Building Bazley's bound for ¹A₁g, ³E₁u and ¹E₁u in two electrons on six charges 3/2 (regular hexagon, R = 1.5 bohr)

Two electrons move in the continuum around fixed point charges: X(1), X(2), X(3), X(4), X(5) and X(6) go round a regular hexagon of side R, where R = 1.5. In atomic units Ĥ = h₁ + h₂ + 1/r₁₂, with h = −∇²/2 − (3/2)/r_X(1) − (3/2)/r_X(2) − (3/2)/r_X(3) − (3/2)/r_X(4) − (3/2)/r_X(5) − (3/2)/r_X(6). Energies omit the Coulomb energy among the centres, 6·(9/4)/1.5 + 6·(9/4)/2.598 + 3·(9/4)/3 ≈ 16.446. The point group is D6h, with X(1) at (1.50, 0, 0) and the others placed by symmetry. In each of the sectors ¹A₁g (totally symmetric), ³E₁u (transforming like x) and ¹E₁u, the levels are E₀ ≤ E₁ ≤ …, with each multiplet counted once. Which configurations carry the lower bound on E₀?

Bounds are rounded outwards (lower ones down, upper ones up). Gaps and percentages come from the printed numbers.

The states of h below −2.01 are counted by the eigenvalues above 1 of its Birman–Schwinger kernel. Expanding that in 1224 Sturmians, with a bound on the rest, shows that eigenvalue number 24 is at most 0.987, so there are only 23: 4×a₁g + 3×e₁u + 2×e₂g + 3×a₂u + b₁u + e₁g + b₂u + e₂u. Gaussian orbitals |i⟩ approximate those, and b₁u more allow for correlation. Bounds on their residuals prove h ≥ Σ eᵢ|i⟩⟨i| − 2.01(1 − P), where P projects on all 24. These are the main ones used below, with their radius about the centre of charge and their e:

orbital | √⟨r²⟩ | e
1a₁g | 1.40 | −5.428
1e₁u | 1.59 | −4.891
1e₂g | 1.76 | −4.074
1a₂u | 1.71 | −3.605
2a₁g | 1.8 | −3.456
1b₁u | 1.9 | −3.374
1e₁g | 2.1 | −2.957
3a₁g | 2.3 | −2.787
2e₁u | 2.6 | −2.644
2e₂g | 3.1 | −2.199
4a₁g | 3.2 | −2.131

Without repulsion a configuration has its bare energy, the sum of its e. A state with an electron outside P is only known to lie above −5.428 − 2.01 = −7.438, a ceiling on every bound from these orbitals. Bazley's projection restores part of the repulsion: by Cauchy–Schwarz, 1/r₁₂ is at least the operator that is (Q r₁₂ Q)⁻¹ on a set Q of configurations and 0 elsewhere, so that replacement lowers every level. A bound is set either by an eigenvalue of the matrix inside Q or by something left outside. Q starts from the lowest configuration. Each later step adds the lowest one outside if that holds the bound down, and otherwise the one that gains most at that step. The first few give a certificate: with their bare energies D on a diagonal and a rounded matrix M ≥ Q r₁₂ Q, completing squares in D + M⁻¹ − x leaves as many negative ones as there are eigenvalues below x. That is done with the exact M⁻¹ and shown rounded, without terms under 0.0005, and rounding M and x can leave it a little below the table's row for the same configurations. The conclusions use each table's last row, and not these short certificates.

¹A₁g has 4·5/2 (a₁g⊗a₁g) + 3·4/2 (e₁u⊗e₁u) + 2·3/2 (e₂g⊗e₂g) + 3·4/2 (a₂u⊗a₂u) + 2·3/2 (b₁u⊗b₁u) + 1·2/2 (e₁g⊗e₁g) + 1·2/2 (b₂u⊗b₂u) + 1·2/2 (e₂u⊗e₂u) = 31 configurations. From above, 64 correlated Gaussians give −10.2296, which leaves 0.6264 to recover from bare (1a₁g)².

added to Q | its bare energy | bound set by | E₀ ≥ | recovered
(1a₁g)² | −5.428 − 5.428 = −10.856 | Q's matrix | −10.308 | 87.5%
(1e₁u)² | −4.891 − 4.891 = −9.782 | Q's matrix | −10.280 | 92.0%
1a₁g 2a₁g | −5.428 − 3.456 = −8.884 | Q's matrix | −10.267 | 94.0%
1a₁g 3a₁g | −5.428 − 2.787 = −8.215 | Q's matrix | −10.264 | 94.5%
(1e₂g)² | −4.074 − 4.074 = −8.148 | Q's matrix | −10.261 | 95.0%
(2a₁g)² | −3.456 − 3.456 = −6.912 | Q's matrix | −10.258 | 95.5%
(1a₂u)² | −3.605 − 3.605 = −7.210 | Q's matrix | −10.256 | 95.8%
all 31 |  | Q's matrix | −10.250 | 96.7%

For the first three, with x = −10.268:

rows of M | rows of M⁻¹, to four decimals | diagonal of D + M⁻¹ − x
1.824  −0.598  0.379 | 0.6211  0.1690  −0.0838 | 0.0331
−0.598  1.996  −0.406 | 0.1690  0.5687  0.0839 | 1.0547
0.379  −0.406  1.989 | −0.0838  0.0839  0.5359 | 1.9199

The quadratic form is about 1.920(v₃ − 0.044v₁ + 0.044v₂)² + 1.051(v₂ + 0.164v₁)² + 0.0010v₁². Outside Q nothing is below 1a₁g 3a₁g at −8.215, so E₀ ≥ −10.268, against the table's −10.267.

³E₁u has 4·3 (a₁g⊗e₁u) + 3·2 (e₁u⊗e₂g) + 2·2 (e₂g⊗b₁u) + 2·1 (e₂g⊗b₂u) + 3·1 (a₂u⊗e₁g) + 1·1 (e₁g⊗e₂u) = 28 configurations. From above, 128 correlated Gaussians give −9.8609, which leaves 0.4581 to recover from bare 1a₁g 1e₁u.

added to Q | its bare energy | bound set by | E₀ ≥ | recovered
1a₁g 1e₁u | −5.428 − 4.891 = −10.319 | Q's matrix | −9.899 | 91.7%
1e₁u 2a₁g | −4.891 − 3.456 = −8.347 | Q's matrix | −9.887 | 94.3%
1e₁u 1e₂g | −4.891 − 4.074 = −8.965 | Q's matrix | −9.879 | 96.0%
1a₁g 2e₁u | −5.428 − 2.644 = −8.072 | Q's matrix | −9.876 | 96.7%
1e₁u 4a₁g | −4.891 − 2.131 = −7.022 | Q's matrix | −9.875 | 96.9%
2a₁g 2e₁u | −3.456 − 2.644 = −6.100 | Q's matrix | −9.874 | 97.1%
1a₂u 1e₁g | −3.605 − 2.957 = −6.562 | Q's matrix | −9.873 | 97.4%
all 28 |  | Q's matrix | −9.871 | 97.8%

For the first three, with x = −9.882:

rows of M | rows of M⁻¹, to four decimals | diagonal of D + M⁻¹ − x
2.39  −0.44  −0.40 | 0.4453  0.0791  0.0735 | 0.0083
−0.44  2.30  0.19 | 0.0791  0.4519  −0.0244 | 1.9869
−0.40  0.19  2.22 | 0.0735  −0.0244  0.4658 | 1.3828

The quadratic form is about 1.987(v₂ + 0.040v₁ − 0.012v₃)² + 1.382(v₃ + 0.054v₁)² + 0.0011v₁². Outside Q nothing is below 1a₁g 2e₁u at −8.072, so E₀ ≥ −9.882, against the table's −9.879.

¹E₁u has 4·3 (a₁g⊗e₁u) + 3·2 (e₁u⊗e₂g) + 2·2 (e₂g⊗b₁u) + 2·1 (e₂g⊗b₂u) + 3·1 (a₂u⊗e₁g) + 1·1 (e₁g⊗e₂u) = 28 configurations. From above, 128 correlated Gaussians give −9.5570, which leaves 0.7620 to recover from bare 1a₁g 1e₁u.

added to Q | its bare energy | bound set by | E₀ ≥ | recovered
1a₁g 1e₁u | −5.428 − 4.891 = −10.319 | Q's matrix | −9.666 | 85.7%
1e₁u 1e₂g | −4.891 − 4.074 = −8.965 | Q's matrix | −9.631 | 90.3%
1a₁g 2e₁u | −5.428 − 2.644 = −8.072 | Q's matrix | −9.620 | 91.7%
1e₂g 1b₁u | −4.074 − 3.374 = −7.448 | Q's matrix | −9.616 | 92.3%
1e₁u 3a₁g | −4.891 − 2.787 = −7.678 | Q's matrix | −9.612 | 92.8%
1a₂u 1e₁g | −3.605 − 2.957 = −6.562 | Q's matrix | −9.610 | 93.0%
1e₁u 2e₂g | −4.891 − 2.199 = −7.090 | Q's matrix | −9.608 | 93.3%
all 28 |  | Q's matrix | −9.603 | 94.0%

For the first three, with x = −9.621:

rows of M | rows of M⁻¹, to four decimals | diagonal of D + M⁻¹ − x
1.531  −0.534  −0.300 | 0.7282  0.1755  0.0704 | 0.0302
−0.534  2.158  0.143 | 0.1755  0.5073  −0.0072 | 1.1633
−0.300  0.143  2.746 | 0.0704  −0.0072  0.3722 | 1.9212

The quadratic form is about 1.921(v₃ + 0.037v₁ − 0.004v₂)² + 1.163(v₂ + 0.151v₁)² + 0.0010v₁². Outside Q nothing is below 1e₁u 2a₁g at −8.347, so E₀ ≥ −9.621, against the table's −9.620.

Taking out of the full Q every configuration with an orbital of one symmetry lowers the bounds by:

orbitals | ¹A₁g | ³E₁u | ¹E₁u
a₁g | 0.606 (to bare (1a₁g)²) | 0.448 (to bare 1a₁g 1e₁u) | 0.716 (to bare 1a₁g 1e₁u)
e₁u | 0.031 | 0.448 (to bare 1a₁g 1e₁u) | 0.716 (to bare 1a₁g 1e₁u)
e₂g | 0.004 | 0.010 | 0.043
a₂u | 0.004 | 0.001 | 0.003
b₁u | 0.001 | 0.001 | 0.005
e₁g | 0.001 | 0.001 | 0.003
b₂u | under 0.001 | under 0.001 | under 0.001
e₂u | under 0.001 | under 0.001 | under 0.001

The full bounds took 31 s. In the vector that attains each (uncertified), the slack comes from the projected repulsion and from replacing h by e. Those two parts reach from the unrounded bound up to that vector's own true energy, and so need not add up to the gap to the Gaussians' upper bound. That gap is also given relative to the ionization energy (the ion's ground energy, from a separate trial function, less this level's upper bound: −5.426 + 10.229 = 4.803 for ¹A₁g, −5.426 + 9.860 = 4.434 for ³E₁u, −5.426 + 9.557 = 4.131 for ¹E₁u).

sector | leading weights | true − projected repulsion | ⟨h₁ + h₂⟩ − bare | gap
¹A₁g | (1a₁g)² 0.960, (1e₁u)² 0.035, 1a₁g 2a₁g 0.0034 | 0.5803 − 0.5581 = 0.0222 | 0.0037 | 0.0204 (0.42%)
³E₁u | 1a₁g 1e₁u 0.994, 1e₁u 1e₂g 0.0035, 1e₁u 2a₁g 0.0018 | 0.4457 − 0.4386 = 0.0071 | 0.0037 | 0.0101 (0.23%)
¹E₁u | 1a₁g 1e₁u 0.967, 1e₁u 1e₂g 0.029, 1a₁g 2e₁u 0.0017 | 0.7264 − 0.6691 = 0.0573 | 0.0037 | 0.0460 (1.1%)